Quantum bond vibrations in a C₁₆H₁₂²⁻ skeleton with one four-membered ring and two six-membered rings

In a Su–Schrieffer–Heeger model without Coulomb terms, 18 π electrons in all, each of spin ½, move on 16 carbon atoms, bonded along 1–2–3–4–1, 3–5–6–7–8–9–10–5, 9–11–12–13–14–15–16–11. The one-electron matrix h has −t on each of the 18 bonds, and each t is the coordinate of its own untruncated oscillator, with the potential (t − 1)²/κ and the quantum ω. In units of an unstrained bond's hopping, κ = 0.6 and ω = 0.1. Enclose the ground energy E, counted from the free oscillators' zero-point energy.

Bounds are rounded outwards (lower ones down, upper ones up), and both terms of a bond's energy are rounded so as to lower it. The tables' gaps come from the printed numbers.

At t = 1, det(x + h) = x²(x − 1)(x + 1)(x¹² − 17x¹⁰ + 110x⁸ − 340x⁶ + 518x⁴ − 362x² + 88). The occupied Hückel levels are −2.375, −2.154, −1.822, −1.325, −1.066, −1.000, −0.712, 0, 0, which before rounding give −20.909. A Lewis structure that doubles 1–4, 2–3, 5–10, 6–7, 8–9, 11–16, 12–13, at t = 1.6, gives E ≤ −7·2.6 = −18.2.

At any geometry the electrons' energy is at least −tr|X| + 2μ, with X = h − μ, and tr|X| ≤ tr(A + XA⁻¹X)/2 for every matrix A > 0. That is quadratic in the t's, so H lies above a set of softened harmonic oscillators. For μ = 0 and a diagonal A, each atom adds −A/2. A bond gains −ct², with c the mean of 1/A on its two atoms, and its ground energy is −c/(1 − κc) + (ω/2)(√(1 − κc) − 1).
A = 2.1, as in McClelland's bound, gives E ≥ −16·1.05 − 18(0.6667 + 0.0078) = −28.941. Better, take A = 2 on the twelve atoms with two bonds and 2.4 on the four atoms with three bonds:
eight bonds of type 2–2: c = 1/2, 1 − κc = 7/10, energy −0.7143 − 0.0082
eight bonds of type 2–3: c = 11/24, 1 − κc = 29/40, energy −0.6322 − 0.0075
two bonds of type 3–3: c = 5/12, 1 − κc = 3/4, energy −0.5556 − 0.0067
So E ≥ −(12·2 + 4·2.4)/2 − 8·0.7225 − 8·0.6397 − 2·0.5623 = −28.8222.

From above, relaxing the bonds to t = 1 + κp, with p the bond order, moves the levels to −3.16, −2.87, −2.49, −1.78, −1.46, −1.41, −1.03, 0, 0, at an elastic cost of 3.751. From the unrounded levels, that determinant gives E ≤ −24.652, and mixing in states with one phonon and one electron–hole pair gives E ≤ −24.705 (20 ms). The unrounded levels' HOMO–LUMO gap goes from 0.712 to 1.031. The tables give upper minus lower bound relative to the upper bound's gain over Hückel, here 3.796. The choice A = |X|, with μ at the Fermi level, makes the inequality exact at one geometry. At the relaxed one its diagonal is 1.65, 1.53, 1.90, 1.53, 2.16, 1.78, 1.89, 1.78, 2.13, 1.74, 2.12, 1.82, 1.87, 1.85, 1.87, 1.82. The first two rows are worked above, and the last bound is a separate certificate with a full matrix A.
A | E ≥ | gap
a number | −28.941 | 112%
by number of bonds | −28.8222 | 108%
|X| with every t ≈ 1.35 | no bound: the oscillators are unstable | undefined
|X| at the relaxed geometry | no bound: the oscillators are unstable | undefined
optimized (50 ms) | −24.910 | 5.4%

The optimized A leaves frequencies of 0.36 to 0.87 times ω. Against the determinant it loses 0.258, 3.0% of that in the potential's minimum and 97.0% in zero-point energy, while the phonon admixture gains 0.053. Uncertified:
bonds | Hückel p | relaxed t | mean t in the lower bound
1–2, 1–4 | 0.54 | 1.33 | 1.33
2–3, 3–4 | 0.44 | 1.25 | 1.25
3–5 | 0.49 | 1.29 | 1.29
5–6 | 0.56 | 1.34 | 1.33
5–10 | 0.58 | 1.35 | 1.34
6–7 | 0.69 | 1.41 | 1.41
7–8 | 0.66 | 1.39 | 1.39
8–9 | 0.60 | 1.36 | 1.36
9–10 | 0.64 | 1.40 | 1.38
9–11 | 0.37 | 1.20 | 1.20
11–12, 11–16 | 0.62 | 1.38 | 1.37
12–13, 15–16 | 0.68 | 1.41 | 1.40
13–14, 14–15 | 0.66 | 1.40 | 1.39

one change | range of relaxed t | E ≥, relaxed A | E ≥, optimized A | E ≤ | gap
ω = 0.03 | as above | unstable | −24.732 | −24.668 | 1.7%
ω = 0.3 | as above | unstable | −25.388 | −24.795 | 15%
ω = 0.5 | as above | unstable | −25.832 | −24.872 | 24%
ω = 1 | as above | unstable | −26.853 | −25.023 | 44%
κ = 0.1 | 1.04 to 1.07 | −21.582 | −21.581 | −21.543 | 6.0%
κ = 0.2 | 1.07 to 1.14 | −22.251 | −22.250 | −22.176 | 5.8%
κ = 0.3 | 1.10 to 1.21 | −22.920 | −22.917 | −22.809 | 5.7%
κ = 1.2 | 1.35 to 1.84 | unstable | −28.925 | −28.493 | 5.7%
κ = 1.5 | 1.41 to 2.05 | unstable | −30.971 | −30.388 | 6.2%